A self-gravitating Bose mixture of 6 + 2 particles with masses 1 and 2

In the 3D continuum (ħ = 1), 6 bosons A of mass 1 and 2 bosons B of mass 2 attract through −g/r, with g = 1 for AA, 4 for BB and 2 for AB. Bound the lowest energy E at zero total momentum.

Final and intermediate bounds are rounded outwards (lower ones down, upper ones up). Gaps come from the printed bounds.

1. Sharing the kinetic energy. Give like pairs k = (pᵢ − pⱼ)/2, and unlike ones, with i in A, k = xpᵢ − ypⱼ, where x + y = 1. Each k is conjugate to its pair's separation, so if the kinetic energy is Σ ak², H is a sum of hydrogen atoms, each at least −g²/(4a). Let S and S′ be each species' sum of p², and ±Q its total momentum. Then Σ k² is (6S − Q²)/4 over AA, (2S′ − Q²)/4 over BB, and 2x²S + 6y²S′ + 2xyQ² over AB. Matching the kinetic energy fixes the three a. The best x below comes from a scan.
x = 1/2: (9/32)(6S − Q²)/4 + (1/32)(2S′ − Q²)/4 + (5/32)(S/2 + 3S′/2 + Q²/2) = S/2 + S′/4,
so E ≥ −(15·1²/(9/32) + 4²/(1/32) + 12·2²/(5/32))/4 = −3272/15 ≥ −218.2.
x = 2/3: 0.2(6S − Q²)/4 + 0.2(2S′ − Q²)/4 + 0.225(8S/9 + 2S′/3 + 4Q²/9) = S/2 + S′/4,
so E ≥ −(15·1²/0.2 + 4²/0.2 + 12·2²/0.225)/4 = −1105/12 ≥ −92.1.
x = 0.73: (6929/47432)(6S − Q²)/4 + (12781/47432)(2S′ − Q²)/4 + (3125/11858)(1.0658S + 0.4374S′ + 0.3942Q²) = S/2 + S′/4,
so E ≥ −(15·1²/(6929/47432) + 4²/(12781/47432) + 12·2²/(3125/11858))/4 ≥ −86.1.

2. Local energy. For ψ > 0, E is at least the least Hψ/ψ (Barta). Take a product of e^(−cr) over pairs, with c = μg and μ the reduced mass. Every 1/r cancels, each pair leaves −c²/(2μ), and each angle leaves −w cos θ, with w the product of the corner's two c over its mass. Maximize each triangle's three angles together. With unit vectors eᵢ along the opposite sides, taken round the triangle, Σ wᵢ cos θᵢ = w₁w₂w₃(Σ 1/wᵢ² − |Σ eᵢ/wᵢ|²)/2. Drop the square, unless one 1/w outweighs the other two: then the maximum is on a line, the two larger w less the smallest. Here c = 1/2 for AA, 4 for BB and 4/3 for AB, and the pairs leave −15·(1/4) − 8 − 12·(4/3) = −111/4.
20 triangles AAA: w = 1/4, 1/4, 1/4 give at most 3·(1/4)/2 = 0.375
30 triangles AAB: w = 2/3, 2/3, 8/9 give at most ((8/9)·(2/3)/(2/3) + (8/9)·(2/3)/(2/3) + (2/3)·(2/3)/(8/9))/2 ≤ 1.139
Six triangles ABB: w = 16/9, 8/3, 8/3 give at most ((8/3)·(8/3)/(16/9) + (8/3)·(16/9)/(8/3) + (8/3)·(16/9)/(8/3))/2 ≤ 3.778
So E ≥ −111/4 − 20·0.375 − 30·1.139 − 6·3.778 ≥ −92.1.

3. Product states. Any state bounds E from above, by −V²/(4T) after the best dilation, where V is its attraction and T its kinetic energy less the centre of mass's. N particles of mass m add N(1/m − 1/10)⟨p²⟩/2 to T. Clouds from e^(−ar) and e^(−br) have ⟨1/r₁₂⟩ = ab(a² + 3ab + b²)/(a + b)³, which is 5a/8 at a = b. For e^(−ar²/2) and e^(−br²/2) it's 2√(ab/(π(a + b))). T is 2.7 of an A's ⟨p²⟩ plus 0.4 of a B's.
With A in e^(−4r) and B in e^(−7r), T = 2.7·16 + 0.4·49 = 62.8 and V = 15·5·4/8 + 4·5·7/8 + 24·4·7·(4² + 3·4·7 + 7²)/11³ ≥ 130.22. So E ≤ −130.22²/(4·62.8) ≤ −67.5.
With A in e^(−3r²/2) and B in e^(−4r²), T = 1.5·(2.7·3 + 0.4·8) = 16.95 and V = (2/√π)(15·√(3/2) + 4·√4 + 24·√(24/11)) ≥ 69.758. So E ≤ −69.758²/(4·16.95) ≤ −71.7.

Result: −86.1 ≤ E ≤ −71.7. Relative to the trial state's total binding, 71.7, the gaps are 204% (shared kinetic energy at x = 1/2), 28.5% (shared kinetic energy at x = 2/3), 20.1% (shared kinetic energy at x = 0.73) and 28.5% (local energy). Alone, each species' energy is at least −N²(N − 1)mg²/16 (Hall–Post), or −45/4 − 8 in all, so mixing gains at least 52.4.

Second case. 6 bosons A of mass 1 and 2 bosons B of mass 2 attract through −g/r, with g = 1 for AA, 1 for BB and 1 for AB.

1. Sharing the kinetic energy.
x = 1/2: (9/32)(6S − Q²)/4 + (1/32)(2S′ − Q²)/4 + (5/32)(S/2 + 3S′/2 + Q²/2) = S/2 + S′/4,
so E ≥ −(15·1²/(9/32) + 1²/(1/32) + 12·1²/(5/32))/4 = −608/15 ≥ −40.54.
x = 2/3: 0.2(6S − Q²)/4 + 0.2(2S′ − Q²)/4 + 0.225(8S/9 + 2S′/3 + 4Q²/9) = S/2 + S′/4,
so E ≥ −(15·1²/0.2 + 1²/0.2 + 12·1²/0.225)/4 = −100/3 ≥ −33.34.
x = 5/8: (89/392)(6S − Q²)/4 + (61/392)(2S′ − Q²)/4 + (10/49)(25S/32 + 27S′/32 + 15Q²/32) = S/2 + S′/4,
so E ≥ −(15·1²/(89/392) + 1²/(61/392) + 12·1²/(10/49))/4 ≥ −32.83.

2. Local energy. Here c = 1/2 for AA, 1 for BB and 2/3 for AB, and the pairs leave −15·(1/4) − 1/2 − 12·(1/3) = −33/4.
20 triangles AAA: w = 1/4, 1/4, 1/4 give at most 3·(1/4)/2 = 0.375
30 triangles AAB: w = 1/3, 1/3, 2/9 give at most ((1/3)·(1/3)/(2/9) + (1/3)·(2/9)/(1/3) + (1/3)·(2/9)/(1/3))/2 ≤ 0.4723
Six triangles ABB: w = 4/9, 1/3, 1/3 give at most ((4/9)·(1/3)/(1/3) + (4/9)·(1/3)/(1/3) + (1/3)·(1/3)/(4/9))/2 ≤ 0.5695
So E ≥ −33/4 − 20·0.375 − 30·0.4723 − 6·0.5695 ≥ −33.34.

3. Product states. T is 2.7 of an A's ⟨p²⟩ plus 0.4 of a B's.
With A in e^(−5r) and B in e^(−7r), T = 2.7·25 + 0.4·49 = 87.1 and V = 15·5·5/8 + 5·7/8 + 12·5·7·(5² + 3·5·7 + 7²)/12³ ≥ 94.756. So E ≤ −94.756²/(4·87.1) ≤ −25.77.
With A in e^(−2r²) and B in e^(−7r²/2), T = 1.5·(2.7·4 + 0.4·7) = 20.4 and V = (2/√π)(15·√2 + √(7/2) + 12·√(28/11)) ≥ 47.650. So E ≤ −47.650²/(4·20.4) ≤ −27.82.

Result: −32.83 ≤ E ≤ −27.82. Relative to the trial state's total binding, 27.82, the gaps are 45.7% (shared kinetic energy at x = 1/2), 19.8% (shared kinetic energy at x = 2/3), 18.0% (shared kinetic energy at x = 5/8) and 19.8% (local energy). Alone, each species' energy is at least −N²(N − 1)mg²/16 (Hall–Post), or −45/4 − 1/2 in all, so mixing gains at least 16.07.

Third case. 6 bosons A of mass 1 and 2 bosons B of mass 2 attract through −g/r, with g = 1 for AA, 1 for BB and 2 for AB.

1. Sharing the kinetic energy.
x = 1/2: (9/32)(6S − Q²)/4 + (1/32)(2S′ − Q²)/4 + (5/32)(S/2 + 3S′/2 + Q²/2) = S/2 + S′/4,
so E ≥ −(15·1²/(9/32) + 1²/(1/32) + 12·2²/(5/32))/4 = −1472/15 ≥ −98.14.
x = 2/3: 0.2(6S − Q²)/4 + 0.2(2S′ − Q²)/4 + 0.225(8S/9 + 2S′/3 + 4Q²/9) = S/2 + S′/4,
so E ≥ −(15·1²/0.2 + 1²/0.2 + 12·2²/0.225)/4 = −220/3 ≥ −73.34.
x = 0.7: (89/512)(6S − Q²)/4 + (121/512)(2S′ − Q²)/4 + (125/512)(0.98S + 0.54S′ + 0.42Q²) = S/2 + S′/4,
so E ≥ −(15·1²/(89/512) + 1²/(121/512) + 12·2²/(125/512))/4 ≥ −71.79.

2. Local energy. Here c = 1/2 for AA, 1 for BB and 4/3 for AB, and the pairs leave −15·(1/4) − 1/2 − 12·(4/3) = −81/4.
20 triangles AAA: w = 1/4, 1/4, 1/4 give at most 3·(1/4)/2 = 0.375
30 triangles AAB: w = 2/3, 2/3, 8/9 give at most ((8/9)·(2/3)/(2/3) + (8/9)·(2/3)/(2/3) + (2/3)·(2/3)/(8/9))/2 ≤ 1.139
Six triangles ABB: w = 16/9, 2/3, 2/3 give at most ((16/9)·(2/3)/(2/3) + (16/9)·(2/3)/(2/3) + (2/3)·(2/3)/(16/9))/2 ≤ 1.903
So E ≥ −81/4 − 20·0.375 − 30·1.139 − 6·1.903 ≥ −73.34.

3. Product states. T is 2.7 of an A's ⟨p²⟩ plus 0.4 of a B's.
With A in e^(−2r) and B in e^(−3r), T = 2.7·4 + 0.4·9 = 14.4 and V = 15·5·2/8 + 5·3/8 + 24·2·3·(2² + 3·2·3 + 3²)/5³ = 56.337. So E ≤ −56.337²/(4·14.4) ≤ −55.10.
With A in e^(−r²/2) and B in e^(−r²), T = 1.5·(2.7 + 0.4·2) = 21/4 and V = (2/√π)(15·√(1/2) + √1 + 24·√(2/3)) ≥ 35.208. So E ≤ −35.208²/(4·(21/4)) ≤ −59.02.

Result: −71.79 ≤ E ≤ −59.02. Relative to the trial state's total binding, 59.02, the gaps are 66.3% (shared kinetic energy at x = 1/2), 24.3% (shared kinetic energy at x = 2/3), 21.6% (shared kinetic energy at x = 0.7) and 24.3% (local energy). Alone, each species' energy is at least −N²(N − 1)mg²/16 (Hall–Post), or −45/4 − 1/2 in all, so mixing gains at least 47.27.